Choosing moments to bound the energy of a seven-site cluster with 15 bonds in the Hubbard model

The seven sites have one orbital each, and the 15 bonds are 1–2–…–7, 1–4, 1–5, 1–7, 2–6, 2–7, 3–6, 3–7, 4–7 and 5–7. The Hamiltonian is H = −t Σ hᵢⱼ + U Σ nᵢ↑nᵢ↓, where hᵢⱼ = Σσ (c†ᵢσ cⱼσ + h.c.) hops along a bond. Here t = 1 and U = 6, so energies are in units of t.

E₀ is the lowest energy of this finite lattice model with eight electrons. Which of nine families of constraints raise a lower bound on it most?

Bounds are rounded outwards (lower ones down, upper ones up, after a tiny safety margin that can shift even round values). Unless stated otherwise, gaps and percentages come from the printed numbers.

The one-electron levels are −4.372, −1, 0 (twice), 1.372 and 2 (twice), so eight free electrons close a shell below a gap of 1.372, at a total of −10.74. With the interaction, the best determinant found, which breaks spin symmetry with |n↑ − n↓| up to 0.79, gives E₀ ≤ 1.134, and a Lanczos vector of spin 0 over 1225 determinants gives E₀ ≤ 0.321. Their difference, 0.813, serves as the correlation energy.

A ground state makes the matrix ⟨A†B⟩ positive semidefinite for A, B in any list of operators, and has ⟨A†(Σnᵢ − 8)⟩ = 0, so the least ⟨H⟩ under these conditions is a lower bound. The first list has 1, cᵢσ, nᵢ, nᵢ↑nᵢ↓, cᵢ↑cᵢ↓, the spins Sᵢ and their adjoints. Averaging over spin rotations and the 12 permutations of the sites that preserve H leaves 29 unknown moments, and the bound is −4.001. No state has the optimal moments found. They make site 7 empty, single and double with probabilities p₀ = 0.000, p₁ = 1.000 and p₂ = 0.000, for which Cauchy–Schwarz limits √(⟨h₁₇⟩² + ⟨h₂₇⟩² + ⟨h₃₇⟩² + ⟨h₄₇⟩² + ⟨h₅₇⟩² + ⟨h₆₇⟩²) to √(8p₁)(√p₀ + √p₂) = 0.00, yet they have √(0.667² + 0.667² + 0.667² + 0.667² + 0.667² + 0.667²) = 1.63.

At site 1 the equations of motion are
  [c₁↑, H] = −c₂↑ − c₄↑ − c₅↑ − c₇↑ + 6n₁↓c₁↑,
  [n₁↓c₁↑, H] = 6n₁↓c₁↑ − (n₁↓c₂↑ − S⁻₁c₂↓ + c†₂↓c₁↑c₁↓) − (n₁↓c₄↑ − S⁻₁c₄↓ + c†₄↓c₁↑c₁↓) − (n₁↓c₅↑ − S⁻₁c₅↓ + c†₅↓c₁↑c₁↓) − (n₁↓c₇↑ − S⁻₁c₇↓ + c†₇↓c₁↑c₁↓).
They suggest some of these nine candidates, each taken together with adjoints, spin-rotated images and i ↔ j:
- Hubbard operators: nᵢ↓cᵢ↑ on the 7 sites
- hops: Σσ c†ᵢσ cⱼσ on the 15 bonds
- singlet pairs: cᵢ↑cⱼ↓ − cᵢ↓cⱼ↑ on the 15 bonds
- spin-dressed electrons: Sᶻᵢcⱼ↑ + S⁻ᵢcⱼ↓ on the 15 bonds
- charge-dressed electrons: nᵢcⱼ↑ on the 15 bonds
- exchange operators: Sᵢ·Sⱼ on the 15 bonds
- assisted hops: Σσ (nᵢ,−σ − ½)c†ᵢσ cⱼσ on the 15 bonds
- distant pairs: cᵢσ cₖσ′ on the 6 pairs i, k two bonds apart
- three-site density matrices: ρ ⪰ 0 on the 29 connected triples

Each round tries every candidate left. The table gives the share of the remaining gap that it closes, and the best is kept. A row ends when its family is kept. Nothing tried in round 5 reaches 2%, so we stop there. Figures for sets whose bounds aren't printed use unrounded values.

candidate | round 1 | round 2 | round 3 | round 4 | round 5
Hubbard operators | 62%
hops | 12% | 0% | 1% | 1% | <0.1%
singlet pairs | 16% | 0% | 0% | 1% | 0.5%
spin-dressed electrons | 0% | 63%
charge-dressed electrons | 19% | 17% | 18% | 10%
exchange operators | 0% | 0% | 0.1% | 0.3% | <0.1%
assisted hops | 27% | 16% | 1% | 4% | 0.5%
distant pairs | 0.3% | 0% | <0.1% | 0% | 0%
three-site density matrices | 49% | 37% | 20%

round | added | moments | largest block | seconds for the kept set | E₀ ≥ | gap/correlation energy
1 | Hubbard operators | 38 | 6 | 0.05 | −1.332 | 203%
2 | spin-dressed electrons | 101 | 15 | 0.1 | −0.285 | 75%
3 | three-site density matrices | 275 | 15 | 0.3 | −0.161 | 59%
4 | charge-dressed electrons | 325 | 23 | 0.5 | −0.112 | 53%

The spin-dressed electrons work together with the Hubbard operators: they raise the bound by under 0.001 in round 1, but by 1.047 in round 2. Once the spin-dressed electrons are in, the gain from three-site density matrices falls from 0.614 to 0.124. Leaving one family out of the final set multiplies its gap by 3.1 (Hubbard operators), 2.3 (spin-dressed electrons), 1.15 (three-site density matrices) and 1.11 (charge-dressed electrons).

Here are some uncertified moments of the optima found, beside the symmetry-averaged trial state's. Spin correlations are left out where the energy needn't fix them yet.

moment | round 1 | round 2 | round 4 | trial state
⟨n₁⟩ | 1.146 | 1.140 | 1.145 | 1.170
⟨n₇⟩ | 1.126 | 1.157 | 1.133 | 0.982
⟨n₁↑n₁↓⟩ | 0.176 | 0.178 | 0.182 | 0.198
⟨n₇↑n₇↓⟩ | 0.126 | 0.178 | 0.172 | 0.153
⟨h₁₂⟩ | 0.648 | 0.728 | 0.711 | 0.630
⟨h₁₄⟩ | 0.653 | 0.560 | 0.537 | 0.322
⟨h₁₇⟩ | 0.424 | 0.369 | 0.392 | 0.650
⟨S₁·S₂⟩ | – | −0.216 | −0.195 | −0.212
⟨S₁·S₄⟩ | – | −0.053 | −0.080 | 0.102
⟨S₁·S₇⟩ | – | 0.026 | −0.025 | −0.084

The mean occupations per one-electron orbital, each rounded on its own, are:

level | round 1 | round 2 | round 4 | trial state
−4.372 | 1.999 | 1.948 | 1.943 | 1.876
−1.000 | 1.907 | 1.710 | 1.703 | 1.720
0.000 | 1.359 | 1.411 | 1.421 | 1.595
1.372 | 0.818 | 0.900 | 0.849 | 0.370
2.000 | 0.279 | 0.310 | 0.332 | 0.422

With the multipliers checked in interval arithmetic, the families kept give −0.112 ≤ E₀ ≤ 0.321. For other values of U, here is the bracket with the first list and Hubbard operators, and the share of it that one more family closes.

U | −8 | −2 | 1 | 2 | 4 | 8 | 16
E₀ ≤ | −35.597 | −15.938 | −8.421 | −6.285 | −2.622 | 2.840 | 11.580
E₀ ≥ | −36.667 | −16.170 | −8.508 | −6.665 | −3.790 | 0.960 | 9.494
hops | 0% | 0% | 0% | 0% | 0% | 0% | 0%
singlet pairs | 0% | 0% | 0% | 0% | 0% | 0% | 0%
spin-dressed electrons | 12% | 42% | 72% | 74% | 70% | 61% | 63%
charge-dressed electrons | 63% | 44% | 48% | 39% | 19% | 19% | 30%
exchange operators | 0% | 0% | 0% | 0% | 0% | 0% | 0%
assisted hops | 8% | 0.2% | 4% | 4% | 9% | 21% | 36%
distant pairs | 0% | 0% | 0% | 0% | 0% | 0% | 0%
three-site density matrices | 44% | 39% | 46% | 45% | 35% | 40% | 49%